The vertical singlet–triplet gap of CrO₂, by partitioning

CrO₂ lies in the yz plane, with z pointing from Cr along the bisector of its two equal bonds. It has Cr–O = 1.58 Å and ∠OCrO = 130°. Ĥ is the Coulomb Hamiltonian of 14 electrons (26 more are frozen) in 10 orbitals: 8a₁² 5b₂² 1a₂² 9a₁² 3b₁² 6b₂² 4b₁¹ 10a₁¹ of Hartree–Fock (ROHF) in def2-TZVP, and the lowest 2 of the 4 virtual combinations closest to the MINAO space. Its rounded integrals define a finite-basis problem, not the continuum one. Energies are in mEh, with totals counted from E(ROHF) = −1192.929 Eh. The spin-averaged Fock levels are 8a₁ −581 (76% on O), 5b₂ −557 (66% on O), 1a₂ −526 (70% on O), 9a₁ −473 (95% on O), 3b₁ −467 (95% on O), 6b₂ −453 (99% on O), 4b₁ −216 (96% on Cr), 10a₁ −215 (96% on Cr), 11a₁ 9 (91% on Cr) and 2a₂ 121 (70% on Cr). Percentages are uncertified weights of orbitals on sets of like atoms and, below, of vectors in excitations i → a of the ROHF determinant (only the largest are listed). The active orbitals are then relaxed to minimize the mean energy of the two states below (CASSCF), and keep their names.

Bound G = E(triplet) − E(singlet) between the lowest states of each spin in these orbitals (labels in C₂v), from growing sets of perturbatively selected configurations. Bounds are rounded outwards. Widths are taken from the printed bounds; other table entries, intermediate steps and diagnostics use unrounded values.

As an exception, the bounds on G come from the printed bounds on the two energies. The Ritz bound U is rounded up.

Each set starts from the heaviest configuration in its spin's lowest state, as found by an untimed diagonalization. The kept configurations give a Ritz bound U, with residual r. Replacing Ĥ's block among the others by anything smaller gives a lower bound, as a small Schur complement. Two choices are a flat floor q, and a scaled diagonal U + κ(D − U), with D each configuration's mean energy. The best q and κ are found from that whole block, and proved by Cholesky factorizations. For small r, the scaled bound is usually about U − e₂/κ, where e₂ = Σr²/(D − U) is the second-order correction.

The singlet (1290 ¹A₁ states) starts from 4b₁ → 10a₁. Left outside is a state that is 71% 10a₁ → 4b₁, too low for a useful κ. With a residual norm of 389.33 and q = −78, the flat bound is 25.79 − √(103.79² + 389.33²) ≈ −377.2.
kept | ms | U | ‖r‖ | q | flat bound | e₂ | κ | scaled bound | state that limits κ
1 | 280 | 129.6 | 389 | −78 | −377.2 | – | – | – | 71% 10a₁ → 4b₁
7 | 550 | 15.9 | 295 | 51 | −373.2 | 115 | 0.09 | −339.3 | 65% 9a₁ → 4b₁
24 | 500 | −56.3 | 188 | 55 | −364.6 | 26.1 | 0.23 | −267.9 | 63% 9a₁ → 4b₁
86 | 510 | −82.2 | 81.3 | 58 | −403.3 | 4.65 | 0.29 | −212.8 | 56% 9a₁ → 4b₁
240 | 560 | −89.3 | 47.8 | 137 | −563.5 | 1.42 | 0.35 | −241.8 | 43% 8a₁ → 4b₁
581 | 910 | −91.15 | 16.6 | 433 | −402.26 | 0.118 | 0.46 | −91.61 | 24% 8a₁ 9a₁ → 4b₁ 10a₁
With 240 kept, the scaled bound is 150 under the uncertified −91.278, and the flat one 470. Plain U − e₂ is no bound: with 24 kept it gives −82.4, above that −91.278.

The triplet (1740 ³B₁ states) starts from ROHF's occupations. Left outside is a state that is 45% 10a₁ → 11a₁, too low for a useful κ. With a residual norm of 385.78 and q = 28, the flat bound is 54.41 − √(26.41² + 385.78²) ≈ −332.3.
kept | ms | U | ‖r‖ | q | flat bound | e₂ | κ | scaled bound | state that limits κ
1 | 630 | 80.9 | 386 | 28 | −332.3 | – | – | – | 45% 10a₁ → 11a₁
7 | 1200 | 6.2 | 384 | 28 | −391.8 | 210 | 0.06 | −378.9 | 44% 10a₁ → 11a₁
28 | 1200 | −82.3 | 211 | 31 | −394.1 | 42.3 | 0.24 | −258.6 | 41% 10a₁ → 11a₁
108 | 1200 | −117.6 | 103 | 53 | −430.4 | 7.25 | 0.34 | −191.6 | 34% 8a₁ → 10a₁
313 | 1200 | −124.1 | 48.3 | 58 | −646.4 | 1.26 | 0.37 | −196.1 | 38% 6b₂ 10a₁ → 4b₁ 2a₂
784 | 2400 | −125.41 | 13.0 | 235 | −319.03 | 0.0786 | 0.49 | −125.65 | 17% 9a₁² 3b₁ → 4b₁ 10a₁ 11a₁
With 313 kept, the scaled bound is 71 under the uncertified −125.496, and the flat one 520. Plain U − e₂ is no bound: with 28 kept it gives −124.6, above that −125.496. Ignoring the signs outside the kept 313, as Gershgorin's discs do, would cut κ from 0.37 to −0.88.

Factorizations show that no other symmetry of either spin in this space falls below its bound. Row by row, with the better lower bound, G lies in [−461.9, 458.1], [−394.8, 345.5], [−202.3, 185.6], [−109.4, 95.2], [−106.8, 117.7] and [−34.50, −33.80]. The last is [−0.939, −0.919] eV, with a width of 2.0% of the uncertified |G| = 34.22 mEh. In this space the triplet is lower, as row 6 is the first to show.

Varying ∠OCrO, with new orbitals and about 45% kept:
∠OCrO | singlet | energy | triplet | energy | G
130° | ¹A₁, 45% 4b₁ → 10a₁ | [−91.61, −91.15] | ³B₁, 72% ROHF's occupations | [−125.65, −125.41] | [−34.50, −33.80]
150° | ¹A₁, 41% 4b₁ → 10a₁ | [−84.97, −84.72] | ³B₁, 74% ROHF's occupations | [−122.99, −122.84] | [−38.27, −37.87]
170° | ¹A₁, 40% 4b₁ → 10a₁ | [−73.121, −73.095] | ³B₁, 75% ROHF's occupations | [−114.600, −114.566] | [−41.505, −41.445]

So G falls at each step from 130° to 170°.